The second light-hole miniband of a GaAs/AlGaAs superlattice with four layers in 19 nm

At zero in-plane momentum, a light hole's envelope u(z) has H = −(d/dz) p (d/dz) + V, with p = (38.1/m) meV nm² for a relative mass m. These model layers repeat without end:

layer | material | d (nm) | V (meV) | m
1 | Al0.3Ga0.7As | 2.5 | 150 | 0.12
2 | GaAs | 7 | 0 | 0.09
3 | Al0.3Ga0.7As | 1.5 | 150 | 0.12
4 | GaAs | 8 | 0 | 0.09

Enclose miniband 2 for all Bloch vectors, in meV.

All bounds are rounded outwards (lower ones down, upper ones up). Widths, gaps and percentages come from the printed bounds.

A free (Neumann) cut lets u jump, so it can only lower the levels. A hard (Dirichlet) one forces u = 0, and can only raise them. Neither leaves any dependence on the Bloch vector. Cutting all four interfaces leaves boxes with levels V + p(jπ/d)², from j = 0 if free and j = 1 if hard. Here p ≈ 317.5, 423.3, 317.5, 423.3 and pπ²/d² ≈ 501, 85.3, 1393, 65.3. Rounded outwards, the free levels start 0, 0, 65 and the hard ones 66, 86, 262.

Cutting through the middles of layers 1 and 3 leaves two wells.

between layers | lowest free levels ≥ | lowest hard levels ≤
1 and 3 | 23.4, 107.0 | 48.9, 197.5
3 and 1 | 20.1, 90.2 | 39.8, 160.3

Sorted, these put miniband 2 in [23.4, 48.9] and miniband 3 above 90.2, which proves a gap between them.

Each level is certified by a count. A layer's solution with end values u and w gives ⟨H − E⟩ = a(u² + w²) − 2buw, where q = √(|E − V|/p), a = pq cot qd and b = pq/sin qd (hyperbolic if E < V). Adding these forms gives an exact Schur complement, a cyclic matrix in which neighbouring interfaces couple by −b (the last by +b if u is antiperiodic). So the levels below E number Σ ⌊qd/π⌋, over layers with E > V, plus that matrix's negative pivots (Wittrick–Williams).

By Floquet theory the bottom of miniband 2 is the second antiperiodic level. At E = 34.4, with p and q unrounded in the later columns:

layer | E − V | q | qd | a | b
1 | −115.6 | 0.6034 | 1.509 | 211.300 | 89.133
2 | 34.4 | 0.2851 | 1.995 | −54.562 | 132.438
3 | −115.6 | 0.6034 | 0.905 | 266.538 | 185.309
4 | 34.4 | 0.2851 | 2.280 | −103.660 | 159.085

From the interface before layer 1, the diagonal is 107.640, 156.738, 211.976, 162.878 and the corner entry 159.085. These rounded entries have pivots 108, 82.9, 0.47, −1606, of the same signs as the exact ones, so the count is 0 + 1 = 1 and the bottom is above 34.4.

The top of miniband 2 is the second periodic level. At E = 44.5:

layer | E − V | q | qd | a | b
1 | −105.5 | 0.5764 | 1.441 | 204.74 | 91.77
2 | 44.5 | 0.3242 | 2.270 | −115.31 | 179.26
3 | −105.5 | 0.5764 | 0.865 | 261.96 | 187.42
4 | 44.5 | 0.3242 | 2.594 | −224.95 | 263.52

From the interface before layer 1, the diagonal is −20.21, 89.43, 146.65, 37.01 and the corner entry −263.52. These rounded entries have pivots −20.2, 506, 83.2, −27.8, of the same signs as the exact ones, so the count is 0 + 2 = 2 and the top is below 44.5.

Bisecting on the same count gives the levels for each choice of cut:

cut at | bottom ≥ | top ≤ | excess over the last row's width | time
every interface | 0 | 86 | 763% | –
every barrier | 23.4 | 48.9 | 156% | 0.2 s
middle of layer 1 only | 34.09 | 44.67 | 6.1% | 54 ms on average
middle of layer 2 only | 33.2 | 96.9 | 539% | –
middle of layer 3 only | 28.0 | 45.4 | 75% | –
middle of layer 4 only | 28.4 | 97.2 | 590% | –
no cut | 34.47 | 44.44 | – | 37 ms

The free cut in layer 3 loses about 6.5 at the bottom. Adding γu² just after it and subtracting γu² just before it changes nothing in the uncut crystal, but makes the bound 33.59 at γ = −180, 34.47 at γ = −370 and 33.97 at γ = −740 meV nm. These γ are chosen from the uncut crystal's edge state, as about half, once and twice its p(du/dz)/u ≈ −368 there.

With no cut, the bottom is also at most 34.48 and the top at least 44.43, so the width lies in [9.95, 9.97]. Miniband 1 ends in [26.64, 26.65], so the gap below lies in [7.82, 7.84]. Miniband 3 starts in [97.19, 97.20], so the gap above lies in [52.75, 52.77].